Three polarized electrons on a sphere around a monopole

Three polarized electrons move on a continuous sphere of radius R = 2 bohr, pierced evenly by six flux quanta (all Landau levels, no Zeeman term). In units of R and ħ²/mR², and with kinetic momenta π, H = Σ½πᵢ² + ΣV over three pairs, with V = 2/r along the chord r. E is the lowest level with L = 4.

Bounds are rounded outwards (lower ones down, upper ones up). Gaps come from the printed numbers.

Shells l = 3, 4, 5, 6, … have energies 1.5, 5.5, 10.5, 16.5, … This symmetry first occurs in the configuration (3)³, and has 1, 3, 4, 3, 1, 7, 2, … multiplets at kinetic energies 4.5, 8.5, 12.5, 13.5, 16.5, 17.5, 19.5, … So r ≤ 2 gives E ≥ 4.5 + 3 × 1 = 7.5.

In Legendre polynomials 1/r = ΣPₖ and r = 4/3 − (4/5)P₁ − (4/21)P₂ − (4/45)P₃ − (4/77)P₄ − … By exchange symmetry and angular momentum J, that state and the first of some other symmetries have these numbers of pairs.
pair | J | ⟨1/r⟩ = ⟨P₀⟩ + ⟨P₁⟩ + … | ⟨r⟩ | L = 4 | L = 3 | L = 2 | L = 6
(3)², antisymmetric | 1 | 1 − 11/16 + 5/16 − 1/12 + 1/132 + … = 315/572 | 119/65 | 11/14 | 3/14 | 9/7 | 0
(3)², antisymmetric | 3 | 1 − 3/8 − 5/72 + 1/12 − 1/132 + … = 1615/2574 | 1.6397 | 2/3 | 2 | 2/3 | 2/3
(3)², antisymmetric | 5 | 1 + 3/16 − 25/144 − 1/12 − 17/1452 + … ≈ 0.91833 | 1.2244 | 65/42 | 11/14 | 22/21 | 7/3
For L = 4, first order is 4.5 + 2 × (0.4327 + 0.4183 + 1.4212), so E ≤ 9.045. Bazley's V ≥ Π(ΠV⁻¹Π)⁻¹Π, with Π projecting on this configuration, puts 1/⟨r⟩ for ⟨1/r⟩, giving 4.5 + 2 × (0.4292 + 0.4066 + 1.2640) ≈ 8.700, but the untouched levels start at 8.5, so only that much is proved.

Projecting V + c on all products under a kinetic cut leaves the others above cut − 3c. For example 1/(V + 14.5) ≈ 0.0613 − 0.00587P₁ − 0.00475P₂ − 0.00397P₃ − … Against Rayleigh–Ritz there, relative to the Coulomb shift 4.44:
cut | multiplets | c | lower | upper | gap | time
12.5 | 4 | 1.1 | 8.879 | 8.975 | 2.2% | 20 ms
17.5 | 12 | 2.8 | 8.917 | 8.946 | 0.65% | 40 ms
26.5 | 35 | 5.8 | 8.9305 | 8.9386 | 0.18% | 0.10 s
37.5 | 80 | 9.5 | 8.9337 | 8.9371 | 0.077% | 0.36 s
52.5 | 162 | 14.5 | 8.9349 | 8.9367 | 0.041% | 3.1 s
At the last cut c = 0 would give 8.9314. Altogether 8.9349 ≤ E ≤ 8.9367. In the trial state's main configurations, the projected (and trial) state has weight 0.981 (0.981) in (3)³, 0.015 (0.015) in (3)²(4) and 0.002 (0.002) in (3)(4)², and its pairs average P₁ ≈ −0.213 (−0.213), P₂ ≈ −0.026 (−0.026) and P₃ ≈ −0.047 (−0.047).

The same method encloses those other symmetries' lowest levels.
symmetry | first in | first order | lowest level | against E
L = 3 | (3)³ | 4.5 + 2 × (0.1180 + 1.2549 + 0.7215) ≈ 8.689 | [8.6162, 8.6178] | 0.3171 to 0.3205 below
L = 2 | (3)³ | 4.5 + 2 × (0.7080 + 0.4183 + 0.9621) ≈ 8.677 | [8.6027, 8.6049] | 0.3300 to 0.3340 below
L = 6 | (3)³ | 4.5 + 2 × (0.4183 + 2.1428) ≈ 9.622 | [9.4100, 9.4132] | 0.4733 to 0.4783 above